Free energy of the Ising antiferromagnet in a field on a two-dimensional net with coordination 2 and 4

The infinite net has sites A, B and C in each cell (x,y). The bonds are A–B, A–C, A–C(1,0), A–C(0,−1), B–C and their translates, where a bare letter means cell 0. Each site has a spin + or −, and δᵢⱼ is 1 for equal spins and 0 otherwise, while uᵢ is 1 for + and 0 for −. The Boltzmann weight has a factor (2/5)^δᵢⱼ for each bond and 2^uᵢ for each site. Up to a shift of the energy's zero, that is H = −ΣJσᵢσⱼ − hΣσᵢ with βJ = −0.458 and βh = 0.347. Z sums these weights on a box of N sites with free boundaries. Bound p = lim (ln Z)/N, which is −βf per site.

Bounds are rounded outwards (lower ones down, upper ones up). Gaps and percentages come from the printed numbers.

Give the states +, − independent probabilities (11/12, 1/12) on A; (7/11, 4/11) on B; (1/8, 7/8) on C. By Gibbs–Bogoliubov, p is at least any state's entropy plus its mean log weight, here 0.4397 + 0.5246 ln(2/5) + 0.5593 ln 2, so p ≥ 0.3466.

Order the sites by y, then x, then letter, and write the weight as a product of one factor W per site, which depends on that site and on a few earlier ones, its shield. Summing over the last site turns its W into a number R(shield), and so on backwards, so each site multiplies Z by between min R and max R. Moving a positive factor from some sites in one W to their translates in another leaves p unchanged, and can make R more even. Each site is numbered 0, and its shield 1, 2, … is the first k of its list, but always includes those before the semicolon, with which it interacts.
A: C(0,−1); A(−1,0), C(1,−1), C(−1,0), C(2,−1), C(3,−1), C(−2,0), C(4,−1), C(−3,0), C(5,−1)
B: A; A(−1,0), C(−1,0), C(−2,0), C(1,−1), C(2,−1), C(−3,0), C(3,−1), C(−4,0), C(4,−1)
C: B, A, A(−1,0); C(−1,0), C(−2,0), C(1,−1), C(2,−1), C(−3,0), C(3,−1), C(−4,0)

With nothing moved, only the sites that interact with site 0 matter.
A: W = (2/5)^δ₀₁ · 2^u₀, so R(+) = 4/5 + 1 = 9/5, R(−) = 2 + 2/5 = 12/5.
B: W = (2/5)^δ₀₁ · 2^u₀, so R(+) = 4/5 + 1 = 9/5, R(−) = 2 + 2/5 = 12/5.
C: W = (2/5)^(δ₀₁ + δ₀₂ + δ₀₃) · 2^u₀, so R(+++) = 16/125 + 1 = 141/125, R(++−) = R(+−+) = R(−++) = 8/25 + 2/5 = 18/25, R(+−−) = R(−+−) = R(−−+) = 4/5 + 4/25 = 24/25, R(−−−) = 2 + 8/125 = 258/125.
Hence 9/5 × 9/5 × 18/25 ≤ e^(3p) ≤ 12/5 × 12/5 × 258/125, and 0.282 ≤ p ≤ 0.826.

At k = 1, move factors from 1,2 of C to 0,1 of B; 1 of B to 0 of A; 2 of C to 0 of A; 3 of C to 0 of A and 1 of C to 0 of B.
A: W = (2/5)^δ₀₁ · 2^u₀ · (5/6)^(2u₀) · (5/7)^u₀, so R(+) = 25/63 + 1 = 88/63, R(−) = 125/126 + 2/5 = 877/630.
B: W = (2/5)^δ₀₁ · 2^u₀ · (5/4)^δ₀₁ · (6/5)^u₁ · (8/9)^u₀, so R(+) = 16/15 + 6/5 = 34/15, R(−) = 16/9 + 1/2 = 41/18.
C: W = (2/5)^(δ₀₁ + δ₀₂ + δ₀₃) · 2^u₀ · (4/5)^δ₁₂ · (7/5)^u₂ · (6/5)^u₃ · (9/8)^u₁, so R(+++) = 0.194 + 1.512 = 1.706, R(++−) = 0.4032 + 0.5040 = 0.9072, R(+−+) = 0.9720, R(+−−) = 1.080, R(−++) = 1.210, R(−+−) = 1.344, R(−−+) = 0.9216, R(−−−) = 1.651.
Hence, rounding outwards, 877/630 × 34/15 × 0.9072 ≤ e^(3p) ≤ 88/63 × 41/18 × 1.706, and 0.350 ≤ p ≤ 0.564.

At k = 2, move factors from 2,3 of C to 0,2 of A; 1,2 of C to 0,1 of B; 1,3 of C to 0,2 of B; 1 of B to 0 of A; 2 of C to 0 of A; 3 of C to 0 of A and 1 of C to 0 of B.
A: W = (2/5)^δ₀₁ · 2^u₀ · (4/3)^δ₀₂ · (5/6)^u₀ · (4/5)^(2u₀), so R(++) = 128/225 + 1 = 353/225, R(+−) = 32/75 + 4/3 = 44/25, R(−+) = 64/45 + 2/5 = 82/45, R(−−) = 16/15 + 8/15 = 8/5.
B: W = (2/5)^δ₀₁ · 2^u₀ · (4/3)^(δ₀₁ + δ₀₂) · (6/5)^u₁ · (4/5)^u₀, so R(++) = 512/375 + 6/5 = 962/375, R(+−) = 128/125 + 8/5 = 328/125, R(−+) = 32/15 + 8/15 = 8/3, R(−−) = 8/5 + 32/45 = 104/45.
C: W = (2/5)^(δ₀₁ + δ₀₂ + δ₀₃) · 2^u₀ · (3/4)^(δ₁₂ + δ₁₃ + δ₂₃) · (5/4)^(u₁ + u₂ + u₃), so R(+++) = 0.10547 + 0.82397 ≈ 0.9294, R(++−) = R(+−+) = R(−++) = 0.3750 + 0.4688 = 0.8438, R(+−−) = R(−+−) = R(−−+) = 0.7500 + 0.1500 = 0.9000, R(−−−) = 0.8438 + 0.0270 = 0.8708.
Hence, rounding outwards, 353/225 × 104/45 × 0.8437 ≤ e^(3p) ≤ 82/45 × 8/3 × 0.9295, and 0.372 ≤ p ≤ 0.503.

Next, arbitrary moved factors are optimized for each side separately, the lower one by a local search. The upper bound is then the Markov entropy decomposition, which replaces the entropy per site by that of a site given its shield. Gaps are relative to Δ = p − 0.2761, the gain over uniformly random states, which is 0.164 at the midpoint of the best bounds.
k | shield states | p ≥ | p ≤ | gap/Δ | time
1 | 12 | 0.400 | 0.477 | 47% | 0.2 s
2 | 16 | 0.426 | 0.454 | 17% | 0.2 s
3 | 24 | 0.434 | 0.448 | 8.5% | 0.2 s
4 | 48 | 0.4382 | 0.4426 | 2.7% | 0.2 s
6 | 192 | 0.44021 | 0.44090 | 0.42% | 0.3 s
8 | 768 | 0.44049 | 0.44062 | 0.079% | 2 s
10 | 3,072 | 0.440545 | 0.440568 | 0.014% | 33 s

Adding C(−1,0) for A, C(−2,0) for B and C(−1,0) for C at k = 4 divides the gap by 3.2, while adding C(1,−1) for A and C(−1,0) for B at k = 3 removes 50% of it. The Bethe approximation, 0.4644, lies 15% of Δ above the best upper bound. At k = 6, the upper bound is 0.826 with nothing moved, 0.6035 with one-site factors, 0.44764 with pairs, 0.44116 with triples and 0.44090 with four-site factors, as with all factors.

The local distribution that attains the k = 10 upper bound has, uncertified, ⟨δᵢⱼ⟩ = 0.340 and ⟨uᵢ⟩ = 0.563, against 0.315 and 0.559 in the product state. With the weight 2^(uᵢ) changed to w^(uᵢ), the bounds on p are these.
w | product state ≥ | k = 6 ≥ | k = 6 ≤
5/4 | 0.091 | 0.18570 | 0.18638
3/2 | 0.187 | 0.28207 | 0.28275
5/3 | 0.245 | 0.33912 | 0.33981
2 | 0.346 | 0.44021 | 0.44090
5/2 | 0.475 | 0.56793 | 0.56862
3 | 0.583 | 0.67551 | 0.67620
5 | 0.902 | 0.99198 | 0.99261